A bulk donor with uniaxial chiral spin–orbit coupling, in a Zeeman field

In effective atomic units, H = ½p² + (σ_xp_x + σ_yp_y) + ½σ_zp_z − 0.2σ_z − 1/r, with Pauli matrices σ. Enclose E, the lowest level with J_z = L_z + σ_z/2 = −3/2, in the 3D continuum.

Bounds, including intermediate ones, are rounded outwards (lower ones down, upper ones up). Gaps and percentages come from the printed numbers.

Without the attraction, H₀ has the lowest band ½p² − √(p_x² + p_y² + (½p_z − 0.2)²). At its minimum the spin makes an angle with the field whose cosine is 4/15, and the energy is E₀ = −1²/2 − 0.2²/1.5 = −79/150.

Absorbing the coupling into a matrix gauge field costs at most (0.25 + 1 + 1)/2, so the diamagnetic inequality gives E ≥ −0.5 − 1.125 − 0.2 = −1.825. Giving 0.165p² to the attraction puts its lowest level in this sector, n = 2, at −0.125/0.33. Then the band of H₀ − 0.165p² starts at −1²/1.34 − 0.67·0.2²/1.5 ≥ −0.7642. Together, E ≥ −1.1430. From above, the trial function r e^(−λr) with nℓ, m, spin = 2p, −1, ↓ has ⟨H⟩ = 0.5λ² − 0.5λ + 0.2, and λ = 0.5 gives E ≤ 0.075.

To prove E ≥ ε, show that H − ε has no negative eigenvalue. For a share t of the kinetic energy, write H − ε = [t(p² + λ²)/2 − 1/r] + W. The bracket is diagonal in the Sturmians, which are Coulomb functions with the common exponent λ and ⟨1/r⟩ = 1, here times i^ℓ. Its entries are tλn − 1, with n = radial nodes + ℓ + 1, so only the first few are negative. If W ≥ 0, then W ≥ WP(PWP)⁻¹PW for any projector P (Aronszajn), and with P on a few Sturmians that leaves a finite matrix. For one function φ, with w = ⟨s, Wφ⟩ on each Sturmian s, the determinant changes sign, so that one negative eigenvalue is lifted, if ⟨φ, Wφ⟩ + Σw²/(tλn − 1) < 0. Sturmians left out of a table have w = 0.

Take t = 0.31, λ = 1.3 and ε = −1.01. Then the band of H₀ − 0.155p² starts at −1²/1.38 − 0.69·0.2²/1.5 ≥ −0.74304. That is at least ε + tλ²/2 = −0.74805, so W ≥ 0. For the single Sturmian φ with nℓ, m, spin = 2p, −1, ↓,
  Wφ = [1.794/r + 0.165 + (σ_xp_x + σ_yp_y) + ½σ_zp_z − 0.2σ_z]φ.
The table has each operator's element between s and φ at λ = 1. By scaling, w is their sum with the weights 0.165/1.3 ≈ 0.12692, 1, 0.5 and −0.2/1.3 ≈ −0.15385, plus 1.794 for s = φ.
s (nℓ, m, spin) | overlap | σ_xp_x + σ_yp_y | σ_zp_z | σ_z | w | tλn − 1 | w²/(tλn − 1)
2p, −1, ↓ | 2 | 0 | 0 | −2 | 2.356 | −0.194 | −28.61
3p, −1, ↓ | −1 | 0 | 0 | 1 | −0.2808 | 0.209 | 0.3773
3d, −1, ↓ | 0 | 0 | −1 | 0 | −0.5000 | 0.209 | 1.196
3d, −2, ↑ | 0 | 2 | 0 | 0 | 2.000 | 0.209 | 19.14
The last column and ⟨φ, Wφ⟩ = 2.356 add up to −5.5 < 0. That lifts the bracket's only negative entry, so E ≥ −1.01.

A mixture φ = Σ c·s does better, at t = 0.23, λ = 1.5 and ε = −0.94. Then the band of H₀ − 0.115p² starts at −1²/1.54 − 0.77·0.2²/1.5 ≥ −0.66989. That covers ε + tλ²/2 = −0.68125. With ⟨X⟩ for ⟨s, Xφ⟩ at λ = 1.5,
  w = ⟨s, Wφ⟩ = 1.155·n·c − 0.185⟨1⟩ + ⟨σ_xp_x + σ_yp_y⟩ + 0.5⟨σ_zp_z⟩ − 0.2⟨σ_z⟩.
s (nℓ, m, spin) | c | ⟨1⟩ | ⟨σ_xp_x + σ_yp_y⟩ | ⟨σ_zp_z⟩ | ⟨σ_z⟩ | w | tλn − 1 | w²/(tλn − 1)
2p, −1, ↓ | 20 | 26.667 | −28.000 | −3.0000 | −26.667 | 17.100 | −0.31 | −943.26
3p, −1, ↓ | 0 | −13.333 | 0 | 0 | 13.333 | −0.20000 | 0.035 | 1.14
3d, −1, ↓ | 3 | 6.0000 | 0 | −20.000 | −6.0000 | 0.48500 | 0.035 | 6.7207
3d, −2, ↑ | −14 | −28.000 | 40.000 | 0 | −28.000 | 2.2700 | 0.035 | 147.23
4p, −1, ↓ | 0 | 0 | 8.8544 | 0.94868 | 0 | 9.3287 | 0.38 | 229.01
4d, −1, ↓ | 0 | −2.4495 | 0 | 0 | 2.4495 | −0.036743 | 0.38 | 0.00355
4d, −2, ↑ | 0 | 11.431 | 0 | 0 | 11.431 | −4.4009 | 0.38 | 50.968
4f, −1, ↓ | 0 | 0 | 10.8444 | −4.64758 | 0 | 8.5206 | 0.38 | 191.05
4f, −2, ↑ | 0 | 0 | 7.34847 | −17.1464 | 0 | −1.2247 | 0.38 | 3.9471
Here Σ cw = 311.7 and the last column sums to −313.2. Their total is negative, so E ≥ −0.94.

Now P takes all Sturmians with n ≤ N. The upper bound is Rayleigh–Ritz's in the same shells, with its own λ, and both are checked in interval arithmetic.
N | functions | λ | t | lower | upper | gap/binding | seconds, given λ
2 | 1 | 1.4 | 0.282 | −1.00 | 0.08 | 3.1 | 0.01
3 | 4 | 1.3 | 0.27 | −0.933 | −0.790 | 0.41 | 0.009
4 | 9 | 1.3 | 0.245 | −0.892 | −0.840 | 0.15 | 0.01
6 | 25 | 1.3 | 0.235 | −0.8733 | −0.8686 | 0.014 | 0.01
8 | 49 | 1.3 | 0.234 | −0.87150 | −0.87115 | 0.0010 | 0.02
11 | 100 | 1.3 | 0.234 | −0.8713631 | −0.8713564 | 1.9e-5 | 0.03
15 | 196 | 1.3 | 0.23 | −0.871360542 | −0.871360515 | 7.8e-8 | 0.04
The binding energy obeys 0.344693848 ≤ E₀ − E ≤ 0.344693876, and relative gaps use its lower end. The earlier lower bounds fall short of the best upper one by 277% (diamagnetic inequality), 79% (shared kinetic energy), 40% (one-function projection) and 20% (mixture).

Perturbation theory from −1/8 adds 0.2 at first order, and −2.125 (ℓ = 2) at second order. Its total, −2.05, is below the best lower bound by 342% of the binding energy.

Keeping only the lowest angular momenta, at N = 11 and the same λ, with t searched afresh:
max ℓ | its weight in ψ at N = 15 (uncertified) | lower | upper
1 | 0.3815 | −1.00 | 0.08
2 | 0.5265 | −0.921 | −0.825
3 | 0.0607 | −0.884 | −0.858
4 | 0.0246 | −0.8752 | −0.8676
5 | 0.0052 | −0.87207 | −0.87064

The best Ritz function's moments (uncertified), with the first trial's in brackets, are ⟨1/r⟩ ≈ 0.485 (0.250), ⟨r⟩ ≈ 2.45 (5.00), ⟨σ_xp_x + σ_yp_y⟩ ≈ −1.17 (0), ⟨σ_zp_z⟩ ≈ −0.0617 (0) and ⟨σ_z⟩ ≈ 0.135 (−1.00).

Varying the Zeeman field:
Zeeman field | E₀ | binding at least | at most
0 | −0.5 | 0.36668 | 0.36670
0.1 | −38/75 | 0.35676 | 0.35677
0.2 | −79/150 | 0.34469 | 0.34470
0.4 | −91/150 | 0.31370 | 0.31372
0.8 | −0.925 | 0.21210 | 0.21211

The sector's lowest level of H + gσ_z is concave in g, and its slope is the mean ⟨σ_z⟩. So the chords between lower bounds at ±g and E ≤ −0.871360515 enclose that mean.
g | lower at g | lower at −g | mean ≥ | ≤
0.06 | −0.865260208 | −0.881473661 | 0.101 | 0.169
0.006 | −0.870569424 | −0.872191808 | 0.1318 | 0.1386
0.0006 | −0.871279623 | −0.871441862 | 0.13482 | 0.13558